CH₃ torsion in (Z)-acetaldoxime: the A–E splitting

The CH₃ group of (Z)-acetaldoxime (SMILES C/C=N\O), with the dihedral C–N–O–H near 180°, turns about its C–C bond. In cm⁻¹, on 2π-periodic functions,

H = −5.63 d²/dφ² + V, V = 111(1 − cos 3φ)/2 + 7(1 − cos 6φ)/2.

V was fitted to MP2/def2-TZVPP energies along a relaxed scan, and F = 5.63 comes from the reduced moment of inertia; the rounded numbers define H.

H mixes the waves exp(imφ) only within a class of m modulo 3. Let E_A and E_E be the lowest levels for m ≡ 0 and m ≡ 1, and bound δ = E_E − E_A. All claims are about this model, not about experiment.

Bounds, including derived ones, are rounded outwards (lower ones down, upper ones up). Widths, ratios and the difference of two Ritz values come from the printed numbers.

With c = cos 3φ, V = 62.5 − 55.5c − 7c² ≥ 0. The positive function exp(bc) has local energy Hψ/ψ = V + 50.67(bc − b²(1 − c²)). At b = 0.67 that is 39.75424 − 21.5511c + 15.74576c², least at c = 0.684, so by Barta's inequality both levels are at least 32.38.

In plane waves the diagonal is 5.63m² + 59, and m is coupled to m ± 3 by −27.75 and to m ± 6 by −1.75. For E_E keep the 3 waves m = −2, 1, 4, whose diagonal entries are 81.52, 64.63, 149.08. The lowest eigenvector of this block is about (0.540, 0.814, 0.214), and gives E_E ≤ 38.96.

Since V ≥ 0 and E_E ≤ 39, on the omitted waves H − E_E is at least the diagonal matrix 5.63m² − 39, which is 101.75 at m = −5, 236.87 at m = 7, 321.32 at m = −8 and 524 at m = 10, and larger beyond. Eliminating them (a Schur complement) therefore takes at most Σₘ H_am H_mb/(5.63m² − 39) from the block, as a matrix in a and b. The corners lose 27.75²/101.75 + 1.75²/321.32 = 7.5777 at m = −2 and 27.75²/236.87 + 1.75²/524 = 3.2568 at m = 4; the off-diagonal entries beside them lose 0.477 and 0.205, and the diagonal loses 0.0430 at m = 1. With 35.87 subtracted from its diagonal, the lowered block has the positive pivots 38.07, 7.789, 0.010. So E_E ≥ 35.87.

Keeping more waves of least |m| in each class gives:

waves | E_A | E_E | δ | width/final δ | time
1 | ≤ 59.0 | ≤ 64.7 | no bound | – | 1 ms
3 | [35.68, 37.22] | [35.87, 38.96] | [−1.4, 3.3] | 5.2 | 9 ms
5 | [36.086, 36.106] | [36.990, 37.041] | [0.884, 0.955] | 0.078 | 10 ms
7 | [36.08872, 36.08884] | [36.99749, 36.99786] | [0.90865, 0.90914] | 0.00054 | 30 ms
9 | [36.0887307, 36.0887311] | [36.9975258, 36.9975272] | [0.9087947, 0.9087965] | 2.0×10⁻⁶ | 50 ms

With 1 wave the omitted floor, 50.67 at |m| = 3, is not above the rounded upper bound 59, so E_A has no Schur bound. Barta's bound misses E_A by 3.7, or 4.1 times δ, and the Schur bound overtakes it with 3 waves. The two levels' brackets separate with 5 waves. The difference of two Ritz values is no bound: with 1 wave it is 5.7. For (Z)-acetaldoxime the splitting is 27.244 to 27.246 GHz, 0.161 of the free rotor's value 5.63 cm⁻¹.

Changing one thing at a time:

change | waves | E_A | δ | lower end/0.9087947
CD₃ (F = 3) | 11 | [27.799, 27.800] | [0.08777, 0.08778] | 0.0966
CT₃ (F = 2.12) | 11 | [23.787, 23.788] | [0.01684, 0.01685] | 0.0185
cos 6φ term dropped | 7 | [33.311, 33.312] | [0.957872, 0.957946] | 1.05
coefficient 111 lowered to 94 | 9 | [32.922, 32.923] | [1.253, 1.254] | 1.38
coefficient 111 raised to 130 | 9 | [39.288, 39.289] | [0.6418, 0.6419] | 0.706

Without the term in cos 6φ H is Mathieu's operator with q = 111/50.67 ≈ 2.19065. The deep-well formula 304.02·√(2/π)·q^(3/4)·exp(−4√q) gives 1.172, which is 1.22 times the certified 0.957872.

Gaps and ratios use the printed bounds unless stated. Intermediate decimals and uncertified values are each rounded from full precision. The final splitting is the row with 9 waves.